Onsager's bound for Mt

In atomic units and in the continuum, 109 electrons around a fixed charge 109 have H = Σ (pᵢ²/2 − 109/rᵢ) + Σ 1/rᵢⱼ, with 5886 pairs. Bound the lowest energy E.

Final and intermediate bounds are rounded outwards (lower ones down, upper ones up), with their coefficients rounded in the safe direction. Gaps and percentages come from the printed numbers.

1. Bare shells. The repulsion is positive and can be dropped. The levels −11881/(2n²), with 2n² places each, fill as 2, 8, 18, 32, 49, so E ≥ −(11881/2)·(2 + 8/4 + 18/9 + 32/16 + 49/25) ≥ −59170.

2. Screened shells. Let v = δ/(e^(δr) − 1). Lowering the centrifugal 1/r² to v² + δv makes −109v solvable (Eckart), with levels −(109/n − nδ/2)²/2 for all ℓ < n. Once n²δ ≥ 218 a level counts as 0, which is higher. Their filled sum is at least
S = −(109 − δ/2)² − 4(109/2 − δ)² − 9(109/3 − 3δ/2)² − 16(109/4 − 2δ)² − (49/2)(21.8 − 5δ/2)² = −59167.38 + 11881δ/2 − 1933δ²/8.
A cloud with potential Q(1/r − v) turns p²/2 − 109/r into Q/109 of the screened operator plus 1 − Q/109 of the bare one, and each is filled separately.

3. Onsager's inequality. The kernel (1 − e^(−μr))/r < 1/r is positive definite, and completing its square about a potential u(r)/r with u(0) = 0 gives Σ 1/rᵢⱼ ≥ Σ u(rᵢ)/rᵢ − ½∫(u′² + u″²/μ²)dr − 109μ/2. For u = Q(1 − rv) the integral term is Q²(δ + δ³/(5μ²))(15 − π²)/36, and (15 − π²)/36 < 1/7. The best μ/δ is near (4Q²/3815)^(1/3). Here and below, the rows show the best Q from a scan of integers, and a few others.
Q = 54, μ = 1.5δ: E ≥ (54/109)S − (55/109)·59170 − (2916/7 + 2916/(35·1.5²) + 109·1.5/2)δ ≥ −59170 + 2407δ − 119.8δ², at least −47080 for δ = 10.
Q = 81, μ = 1.9δ: E ≥ (81/109)S − (28/109)·59170 − (6561/7 + 6561/(35·1.9²) + 109·1.9/2)δ ≥ −59170 + 3321δ − 179.6δ², at least −43820 for δ = 9.2.
Q = 109, μ = 2.3δ: E ≥ S − (11881/7 + 11881/(35·2.3²) + 109·2.3/2)δ ≥ −59170 + 4053δ − 241.7δ², at least −42180 for δ = 8.4.

4. A trial state. For this bound, take the filling 1s² 2p⁶ 2s² 3d¹⁰ 3s² 3p⁶ 4f¹⁴ 4s² 4p⁶ 4d¹⁰ 5g¹⁸ 5s² 5p⁶ 5d¹⁰ 5f¹³, which needn't be the atom's own. Average over determinants and drop exchange. By Newton's theorem each pair repels by at most ⟨1/r⟩ of its later member, so each subshell sees a point charge Z* and can be hydrogenic. Within a nodeless one there is a further factor 1 − C(4n, 2n)/16ⁿ, at most 5/8 for 1s, 0.73 for 2p, 0.78 for 3d, 0.81 for 4f and 0.83 for 5g. Some combination of hydrogenic 4f and 5f is orthogonal to the 4f already chosen, and serves as 5f with energy at most −Z*²/50; likewise for 2s, 3s, 3p, 4s, 4p, 4d, 5s, 5p and 5d.
1s²: Z* = 109 − 5/16 = 108.6875, energy −2·108.6875²/2 ≤ −11812
2p⁶: Z* = 109 − 2 − 2.5·0.73 = 105.175, energy −6·105.175²/8 ≤ −8296
2s²: Z* = 109 − 8 − 0.5 = 100.5, energy −2·100.5²/8 ≤ −2525
3d¹⁰: Z* = 109 − 10 − 4.5·0.78 = 95.49, energy −10·95.49²/18 ≤ −5065
3s²: Z* = 109 − 20 − 0.5 = 88.5, energy −2·88.5²/18 ≤ −870
3p⁶: Z* = 109 − 22 − 2.5 = 84.5, energy −6·84.5²/18 ≤ −2380
4f¹⁴: Z* = 109 − 28 − 6.5·0.81 = 75.735, energy −14·75.735²/32 ≤ −2509
4s²: Z* = 109 − 42 − 0.5 = 66.5, energy −2·66.5²/32 ≤ −276
4p⁶: Z* = 109 − 44 − 2.5 = 62.5, energy −6·62.5²/32 ≤ −732
4d¹⁰: Z* = 109 − 50 − 4.5 = 54.5, energy −10·54.5²/32 ≤ −928
5g¹⁸: Z* = 109 − 60 − 8.5·0.83 = 41.945, energy −18·41.945²/50 ≤ −633
5s²: Z* = 109 − 78 − 0.5 = 30.5, energy −2·30.5²/50 ≤ −37
5p⁶: Z* = 109 − 80 − 2.5 = 26.5, energy −6·26.5²/50 ≤ −84
5d¹⁰: Z* = 109 − 86 − 4.5 = 18.5, energy −10·18.5²/50 ≤ −68
5f¹³: Z* = 109 − 96 − 6 = 7, energy −13·7²/50 ≤ −12
The sum is −36227, and rounding up, E ≤ −36220.

Result: −42180 ≤ E ≤ −36220. Relative to the trial state's total binding, 36220, the gaps are 63.4% (no repulsion) and 16.5% (Onsager). Screening with Q = 109 closes 74.0% of the first gap.

Uncertified slack: at Q = 109 and δ = 8.4 the true one-particle levels are 1s² −5492, 2s² −1063, 2p⁶ −1057, 3s² −282, 3p⁶ −276, 3d¹⁰ −265, 4s² −55, 4p⁶ −50, 4d¹⁰ −40, 4f¹⁴ −24, 5s² −0.32, with 47 left near zero. They sum to about −25469, against S ≈ −26316, so step 2 loses 847. A numerical mean field with exchange gives −38385, which is 2165 below the trial bound. That leaves 2948 of the gap 5960 to Onsager's step and that estimate's own error.

Second case. Onsager's bound for Rg²⁺. 109 electrons around a fixed charge 111 have H = Σ (pᵢ²/2 − 111/rᵢ) + Σ 1/rᵢⱼ, with 5886 pairs.

1. Bare shells. The levels −12321/(2n²), with 2n² places each, fill as 2, 8, 18, 32, 49, so E ≥ −(12321/2)·(2 + 8/4 + 18/9 + 32/16 + 49/25) ≥ −61360.

2. Screened shells. Their filled sum is at least
S = −(111 − δ/2)² − 4(111/2 − δ)² − 9(37 − 3δ/2)² − 16(111/4 − 2δ)² − (49/2)(22.2 − 5δ/2)² = −61358.58 + 12099δ/2 − 1933δ²/8.

3. One kernel for everything. The kernel w = 1/r − v has a positive Fourier transform (Mathieu's inequality), and w(0) = δ/2. So the w-energy of 109 unit charges and a central −Q, self-energies included, isn't negative: Σ 1/rᵢⱼ ≥ QΣ w(rᵢ) − (109 + Q²)δ/4.
Q = 54: E ≥ (18/37)S − (19/37)·61360 − (109/4 + 2916/4)δ ≥ −61360 + 2186δ − 117.6δ², at least −51210 for δ = 9.3.
Q = 73: E ≥ (73/111)S − (38/111)·61360 − (109/4 + 5329/4)δ ≥ −61360 + 2619δ − 159.0δ², at least −50580 for δ = 8.2.
Q = 109: E ≥ (109/111)S − (2/111)·61360 − (109/4 + 11881/4)δ ≥ −61360 + 2943δ − 237.3δ², at least −52240 for δ = 6.2.

4. Onsager's inequality. The kernel (1 − e^(−μr))/r < 1/r is positive definite, and completing its square about a potential u(r)/r with u(0) = 0 gives Σ 1/rᵢⱼ ≥ Σ u(rᵢ)/rᵢ − ½∫(u′² + u″²/μ²)dr − 109μ/2. The best μ/δ is near (4Q²/3815)^(1/3).
Q = 54, μ = 1.5δ: E ≥ (18/37)S − (19/37)·61360 − (2916/7 + 2916/(35·1.5²) + 109·1.5/2)δ ≥ −61360 + 2407δ − 117.6δ², at least −49050 for δ = 10.
Q = 81, μ = 1.9δ: E ≥ (27/37)S − (10/37)·61360 − (6561/7 + 6561/(35·1.9²) + 109·1.9/2)δ ≥ −61360 + 3321δ − 176.4δ², at least −45730 for δ = 9.4.
Q = 109, μ = 2.3δ: E ≥ (109/111)S − (2/111)·61360 − (11881/7 + 11881/(35·2.3²) + 109·2.3/2)δ ≥ −61360 + 4053δ − 237.3δ², at least −44060 for δ = 8.5.
Q = 111, μ = 2.3δ: E ≥ S − (12321/7 + 12321/(35·2.3²) + 109·2.3/2)δ ≥ −61360 + 4097δ − 241.7δ², at least −44000 for δ = 8.5.

5. A trial state.
1s²: Z* = 111 − 5/16 = 110.6875, energy −2·110.6875²/2 ≤ −12251
2p⁶: Z* = 111 − 2 − 2.5·0.73 = 107.175, energy −6·107.175²/8 ≤ −8614
2s²: Z* = 111 − 8 − 0.5 = 102.5, energy −2·102.5²/8 ≤ −2626
3d¹⁰: Z* = 111 − 10 − 4.5·0.78 = 97.49, energy −10·97.49²/18 ≤ −5280
3s²: Z* = 111 − 20 − 0.5 = 90.5, energy −2·90.5²/18 ≤ −910
3p⁶: Z* = 111 − 22 − 2.5 = 86.5, energy −6·86.5²/18 ≤ −2494
4f¹⁴: Z* = 111 − 28 − 6.5·0.81 = 77.735, energy −14·77.735²/32 ≤ −2643
4s²: Z* = 111 − 42 − 0.5 = 68.5, energy −2·68.5²/32 ≤ −293
4p⁶: Z* = 111 − 44 − 2.5 = 64.5, energy −6·64.5²/32 ≤ −780
4d¹⁰: Z* = 111 − 50 − 4.5 = 56.5, energy −10·56.5²/32 ≤ −997
5g¹⁸: Z* = 111 − 60 − 8.5·0.83 = 43.945, energy −18·43.945²/50 ≤ −695
5s²: Z* = 111 − 78 − 0.5 = 32.5, energy −2·32.5²/50 ≤ −42
5p⁶: Z* = 111 − 80 − 2.5 = 28.5, energy −6·28.5²/50 ≤ −97
5d¹⁰: Z* = 111 − 86 − 4.5 = 20.5, energy −10·20.5²/50 ≤ −84
5f¹³: Z* = 111 − 96 − 6 = 9, energy −13·9²/50 ≤ −21
The sum is −37827, and rounding up, E ≤ −37820.

Result: −44000 ≤ E ≤ −37820. Relative to the trial state's total binding, 37820, the gaps are 62.2% (no repulsion), 33.7% (Onsager, one kernel) and 16.3% (Onsager). Screening with Q = 111 closes 73.7% of the first gap.

Uncertified slack: at Q = 111 and δ = 8.5 the true one-particle levels are 1s² −5698, 2s² −1105, 2p⁶ −1099, 3s² −294, 3p⁶ −288, 3d¹⁰ −277, 4s² −58, 4p⁶ −53, 4d¹⁰ −43, 4f¹⁴ −27, 5s² −0.45, with 47 left near zero. They sum to about −26529, against S ≈ −27395, so step 2 loses 866. A numerical mean field with exchange gives −40075, which is 2255 below the trial bound. That leaves 3059 of the gap 6180 to Onsager's step and that estimate's own error.